An off-centre donor in a flat parabolic wire

The confinement has ω_x = 2. In effective atomic units and without spin, H = ½p² + 2(x − 2)² − 1/r. Enclose E, the lowest level with even parity under y → −y, in the 2D continuum.

Bounds, including intermediate ones, are rounded outwards (lower ones down, upper ones up). Gaps and percentages come from the printed numbers.

Expanded, H = H₀ − 1/r with H₀ = ½p² + 2x² − 8x + 8. Its normal modes have Ω = 2 along x, and motion along y is free. So its spectrum in the sector starts at E₀ = 1.

Dropping the harmonic terms leaves the Coulomb level n = 1/2, so E ≥ −2. Giving 0.47p² to the attraction puts its level n = 1/2 at −2/0.94. Then H₀ − 0.47p² starts at 1·√0.06 ≥ 0.2449. Together, E ≥ −1.8828. From above, the trial function e^(−λr) with n, abs(m) = 1/2, 0 has ⟨H⟩ = 0.5λ² − 2λ + 8 + 1.5/λ², and λ = 2.3 gives E ≤ 6.3286.

To prove E ≥ ε, show that H − ε has no negative eigenvalue. For a share t of the kinetic energy, write H − ε = [t(p² + λ²)/2 − 1/r] + W. The bracket is diagonal in the Sturmians, which are Coulomb functions with the common exponent λ and ⟨1/r⟩ = 1. Its entries are tλn − 1, with n = radial nodes + |m| + ½, so only the first few are negative. If W ≥ 0, then W ≥ WP(PWP)⁻¹PW for any projector P (Aronszajn), and with P on a few Sturmians that leaves a finite matrix. For one function φ, with w = ⟨s, Wφ⟩ on each Sturmian s, the determinant changes sign, so that one negative eigenvalue is lifted, if ⟨φ, Wφ⟩ + Σw²/(tλn − 1) < 0. Sturmians left out of a table have w = 0.

Take t = 0.22, λ = 3.5 and ε = −0.5. Then H₀ − 0.11p² starts at 1·√0.78 ≥ 0.88317. That is at least ε + tλ²/2 = 0.8475, so W ≥ 0. For the single Sturmian φ with n, abs(m) = 1/2, 0,
  Wφ = [1.365/r + 2.375 + 2x² − 8x]φ.
The table has each operator's element between s and φ at λ = 1. By scaling, w is their sum with the weights 2.375/3.5 ≈ 0.67857, 2/3.5³ ≈ 0.046647 and −8/3.5² ≈ −0.65306, plus 1.365 for s = φ.
s (n, abs(m)) | overlap | x² | x | w | tλn − 1 | w²/(tλn − 1)
1/2, 0 | 1/2 | 3/8 | 0 | 1.722 | −0.615 | −4.822
3/2, 0 | −1/2 | −9/8 | 0 | −0.3918 | 0.155 | 0.9904
3/2, 1 | 0 | 0 | 3/4 | −0.4898 | 0.155 | 1.548
5/2, 0 | 0 | 9/8 | 0 | 0.05248 | 0.925 | 0.0030
5/2, 1 | 0 | 0 | −√3/4 | 0.2828 | 0.925 | 0.08646
5/2, 2 | 0 | 5√3/8 | 0 | 0.05050 | 0.925 | 0.0028
7/2, 0 | 0 | −3/8 | 0 | −0.01749 | 1.695 | 1.8e-4
7/2, 2 | 0 | −√15/8 | 0 | −0.02258 | 1.695 | 3.0e-4
The last column and ⟨φ, Wφ⟩ = 1.722 add up to −0.47 < 0. That lifts the bracket's only negative entry, so E ≥ −0.5.

Now P takes all Sturmians with n ≤ N. The upper bound is Rayleigh–Ritz's in the same shells, with its own λ, and both are checked in interval arithmetic.
N | functions | λ | t | lower | upper | gap/binding | seconds, given λ
1/2 | 1 | 3.5 | 0.22 | −0.5 | 6.4 | 17 | 0.01
3/2 | 3 | 2.7 | 0.18 | 0.24 | 2.5 | 5.7 | 0.01
5/2 | 6 | 2.3 | 0.16 | 0.49 | 1.21 | 1.8 | 0.01
9/2 | 15 | 2 | 0.174 | 0.555 | 0.83 | 0.70 | 0.02
13/2 | 28 | 1.5 | 0.257 | 0.570 | 0.668 | 0.25 | 0.02
19/2 | 55 | 2 | 0.164 | 0.585 | 0.616 | 0.078 | 0.03
27/2 | 105 | 3 | 0.079 | 0.5995 | 0.6066 | 0.018 | 0.03
39/2 | 210 | 4 | 0.046 | 0.60428 | 0.60486 | 0.0015 | 0.07
55/2 | 406 | 4 | 0.046 | 0.604731 | 0.6047571 | 6.6e-5 | 0.3
71/2 | 666 | 4 | 0.046 | 0.6047527 | 0.6047545 | 4.6e-6 | 0.8
The binding energy obeys 0.3952455 ≤ E₀ − E ≤ 0.3952473, and relative gaps use its lower end. The earlier lower bounds fall short of the best upper one by 659% (free atom), 629% (shared kinetic energy) and 280% (one-function projection).

Perturbation theory from −2 adds 8.375 at first order, and −159/1024 (|m| = 0), −5.25 (|m| = 1) and −85/1024 (|m| = 2) at second order. Its total, 0.887, is above the best upper bound by 71% of the binding energy.

Keeping only the lowest angular momenta, at N = 39/2 and the same λ, with t searched afresh:
max abs(m) | its weight in ψ at N = 71/2 (uncertified) | lower | upper
0 | 0.3547 | −0.6 | 6.4
1 | 0.4526 | 0.13 | 1.9
2 | 0.1133 | 0.37 | 0.82
3 | 0.0354 | 0.506 | 0.686
4 | 0.0255 | 0.566 | 0.659

The best Ritz function's moments (uncertified), with the first trial's in brackets, are ⟨1/r⟩ ≈ 0.458 (4.60), ⟨x²⟩ ≈ 4.05 (0.142), ⟨y²⟩ ≈ 2.39 (0.142) and ⟨x⟩ ≈ 1.95 (0).

Other levels, bounded the same way:
sector | level | lower | upper | level − E ≥ | ≤
odd in y | 1 | 0.8012 | 0.8049 | 0.1964 | 0.2002

Varying a factor on the confining frequencies:
factor | E₀ | binding at least | at most
0.3 | 0.3 | 1.58468 | 1.58469
0.7 | 0.7 | 0.42874 | 0.42875
1 | 1 | 0.39524 | 0.39525
1.4 | 1.4 | 0.38547 | 0.38572